Effective mass along ∇x from the ground state's density, in a square lattice with plane group p4

In the infinite continuum, H = −∇² + (∇²√ρ)/√ρ has ground state √ρ, where

ρ = 1 + 0.3 C₁ − 0.3 C₂ − 0.3 C₃
C₁ = cos x + cos y
C₂ = cos 2x + cos 2y
C₃ = cos(2x − y) + cos(x + 2y)

For small k along ∇x the lowest band is φ|k|². Bound φ = m/m*, which is also a mean-field condensate's superfluid fraction at this density.

Bounds are rounded outwards (lower ones down, upper ones up). Percentages come from the printed numbers.

For periodic u, the state √ρ exp(iκ(x + u)) has energy κ²J, where J = ⟨ρ|∇(x + u)|²⟩ is a mean over the cell. The best u is exact to order κ², so φ = min J. Subdividing the cell proves 0.27 ≤ ρ ≤ 2.04, so φ ≥ 0.27. By Cauchy–Schwarz, any conserved current also gives a lower bound. A uniform one gives φ ≥ 1/⟨1/ρ⟩ ≥ 0.72, and straight streamlines (Leggett) the mean of each line's harmonic mean, φ ≥ 0.78. At fixed x, ρ averages to 1 + 0.3 cos x − 0.3 cos 2x, so the best u(x) gives the harmonic mean of that, φ ≤ 0.88.

Any u has a residual r = ∇·ρ∇(x + u), and correcting it would lower J by exactly ⟨r (−∇·ρ∇)⁻¹ r⟩. Replacing ρ there by its extremes puts the minimum between J − R/0.27 and J − R/2.04, where R = ⟨r (−∇²)⁻¹ r⟩. These 24 waves are needed, with −∇²f = tf:

wave | t | mean square
f₁ = sin x | 1 | 1/2
f₂ = sin 2x | 4 | 1/2
f₃ = sin(2x − y) | 5 | 1/2
f₄ = sin(x + 2y) | 5 | 1/2
f₅ = sin y | 1 | 1/2
f₆ = sin(x + y) | 2 | 1/2
f₇ = sin(x − y) | 2 | 1/2
f₈ = sin 2y | 4 | 1/2
f₉ = sin(2x + y) | 5 | 1/2
f₁₀ = sin(x − 2y) | 5 | 1/2
f₁₁ = sin(2x + 2y) | 8 | 1/2
f₁₂ = sin(2x − 2y) | 8 | 1/2
f₁₃ = sin 3x | 9 | 1/2
f₁₄ = sin(3x + y) | 10 | 1/2
f₁₅ = sin(3x − y) | 10 | 1/2
f₁₆ = sin(x + 3y) | 10 | 1/2
f₁₇ = sin(x − 3y) | 10 | 1/2
f₁₈ = sin(3x + 2y) | 13 | 1/2
f₁₉ = sin(2x − 3y) | 13 | 1/2
f₂₀ = sin 4x | 16 | 1/2
f₂₁ = sin(4x − y) | 17 | 1/2
f₂₂ = sin(x + 4y) | 17 | 1/2
f₂₃ = sin(4x − 2y) | 20 | 1/2
f₂₄ = sin(2x + 4y) | 20 | 1/2

∇x·∇C₁ = −f₁, ∇x·∇C₂ = −2 f₂ and ∇x·∇C₃ = −2 f₃ − f₄. So u = 0 has r = −0.3 f₁ + 0.6 f₂ + 0.6 f₃ + 0.3 f₄ and R = 0.3²×(1/2)/1 + 0.6²×(1/2)/4 + 0.6²×(1/2)/5 + 0.3²×(1/2)/5 ≈ 0.1350, giving 0.50 ≤ φ ≤ 0.94, which gains nothing from below. Next vary u in f₁, f₂, f₃ and f₄.

−∇·(C₁∇f₁) = f₂ + (1/2) f₆ + (1/2) f₇
−∇·(C₂∇f₁) = (1/2) f₁ + (1/2) f₄ + (1/2) f₁₀ + (3/2) f₁₃
−∇·(C₃∇f₁) = (1/2) f₇ + f₁₁ + (3/2) f₁₅
−∇·(C₁∇f₂) = f₁ + 2 f₃ + 2 f₉ + 3 f₁₃
−∇·(C₂∇f₂) = 2 f₁₁ + 2 f₁₂ + 4 f₂₀
−∇·(C₃∇f₂) = f₁₀ + 3 f₁₈ + 4 f₂₁
−∇·(C₁∇f₃) = 2 f₂ + (3/2) f₇ + 3 f₁₂ + (7/2) f₁₅
−∇·(C₂∇f₃) = −(1/2) f₅ + (3/2) f₉ + (7/2) f₁₉ + (9/2) f₂₁
−∇·(C₃∇f₃) = (5/2) f₁₄ + (5/2) f₁₇ + 5 f₂₃
−∇·(C₁∇f₄) = (3/2) f₆ + 2 f₈ + 3 f₁₁ + (7/2) f₁₆
−∇·(C₂∇f₄) = (1/2) f₁ − (3/2) f₁₀ + (7/2) f₁₈ + (9/2) f₂₂
−∇·(C₃∇f₄) = (5/2) f₁₄ − (5/2) f₁₇ + 5 f₂₄

With coefficients c₁, c₂, c₃ and c₄, J = 1 + 0.3 c₁ − 0.6 c₂ − 0.6 c₃ − 0.3 c₄ + 0.425 c₁² + 0.3 c₁c₂ − 0.15 c₁c₄ + 2 c₂² + 0.6 c₂c₃ + 2.5 c₃² + 2.5 c₄². Near its minimum, u = −0.4 f₁ + 0.17 f₂ + 0.1 f₃ + 0.05 f₄ has J ≈ 0.8529 and
r = −0.0035 f₁ − 0.02 f₂ − 0.002 f₃ − 0.01 f₄ − 0.015 f₅ + 0.0375 f₆ − 0.045 f₇ − 0.03 f₈ − 0.057 f₉ − 0.0315 f₁₀ − 0.063 f₁₁ + 0.012 f₁₂ − 0.333 f₁₃ + 0.1125 f₁₄ − 0.285 f₁₅ − 0.0525 f₁₆ + 0.0375 f₁₇ + 0.2055 f₁₈ + 0.105 f₁₉ + 0.204 f₂₀ + 0.339 f₂₁ + 0.0675 f₂₂ + 0.15 f₂₃ + 0.075 f₂₄.
Then R ≈ 0.02046 (its largest parts being 30% from f₁₃, 20% from f₁₅ and 17% from f₂₁), so 0.777 ≤ φ ≤ 0.843. The best u has the symmetry of ∇x·∇ρ, and all such waves up to a cutoff give:

symmetrized waves in u | J ≤ | φ ≥ | φ ≤ | width/(1 − φ) | time
10 with t ≤ 5 | 0.852 | 0.780 | 0.842 | 36% | 0.7 ms
22 with t ≤ 13 | 0.839 | 0.802 | 0.834 | 18% | 5 ms
50 with t ≤ 32 | 0.8280 | 0.8235 | 0.8275 | 2.3% | 1 ms
112 with t ≤ 72 | 0.82661 | 0.82632 | 0.82657 | 0.14% | 2 ms
248 with t ≤ 157 | 0.8265139 | 0.8265080 | 0.8265132 | 0.0030% | 8 ms

So 1.2099020 ≤ m*/m ≤ 1.2099097. Second order in ρ − 1 gives 1 − 0.1350, which is provably too high, by about 22% of 1 − φ.

Changing the modulation gives:

ρ | second order | certified φ
1 + 0.15 C₁ − 0.15 C₂ − 0.15 C₃ | 0.966 | [0.963, 0.964]
1 − 0.15 C₁ + 0.15 C₂ + 0.15 C₃ | 0.966 | [0.965, 0.966]
1 + 0.3 C₁ − 0.3 C₃ | 0.910 | [0.898, 0.899]